Ground state of 3 logarithmic charges on the interval (−2, 3) beside 3 fixed charges

3 classical unit charges move on the interval (−2, 3), with the pair energy −ln|x − x′|. Each also has the energy U(x) = −2 ln|x + 2| − 5 ln|x| − (1/2) ln|x − 3|, from a charge 2 fixed at −2, a charge 5 fixed at 0 and a charge 1/2 fixed at 3. Find the lowest energy E₀, and how many charges lie on each side of 0.

Bounds, including the cost of any other n, are rounded outwards (lower ones down, upper ones up). Gaps come from the printed bounds.

With the order fixed, and the number n of charges left of 0, every term is convex, so the energy lies above its tangent plane and a stationary point is that sector's minimum. Following Stieltjes, let y = Π(x − x_i). The force on x_i from the other mobile charges is y″/(2y′), and must equal U′ = −2/(x + 2) − 5/x − (1/2)/(x − 3). So (x³ − x² − 6x)y″ + (15x² − 20x − 60)y′ vanishes at all 3 zeros of y, and is a multiple of y. The leading power fixes the factor as 51x + λ, with λ still free.

Moving 51xy to the left leaves a tridiagonal eigenvalue problem for λ:
1 ↦ −51x
x ↦ −36x² − 20x − 60
x² ↦ −19x³ − 42x² − 132x
x³ ↦ −66x³ − 216x²
The leading minors of λ minus this matrix, by the three-term recursion, are
λ
λ² + 20λ − 3060
λ³ + 62λ² − 6972λ − 128520
λ⁴ + 128λ³ − 6984λ² − 670752λ + 4075920

The last has 4 real roots. Each gives a y with a different n, as isolating its zeros in interval arithmetic shows, so every sector is covered. Σx and E use the unrounded zeros.
λ | Σx | zeros | n | E, at least
−142.582 | −4.031 | −1.721, −1.372, −0.938 | 3 | −0.6796
−66.127 | −0.007 | −1.64, −1.179, 2.813 | 2 | −11.9206
5.768 | 3.777 | −1.493, 2.385, 2.886 | 1 | −17.9834
74.941 | 7.418 | 1.938, 2.564, 2.916 | 0 | −19.171709
Each sector attains its E, so −19.171709 ≤ E₀ ≤ −19.171708, with n = 0. Any other n costs at least 1.1 more. For n = 0, y ≈ x³ − 7.418x² + 18.10x − 14.49.

Cluster bounds, for comparison. Averaging over all subsets of m charges, E is 6/(m(m − 1)) times the mean energy of a subset in the weaker field tU, with t = (m − 1)/2. The same equation gives a subset's minimum. The last column is the gap per pair, relative to the unit coupling.
m | t | best positions | minimum | factor | lower bound | gap
2 | 1/2 | 2.055, 2.89 | −6.69469 | 3 | −20.085 | 30%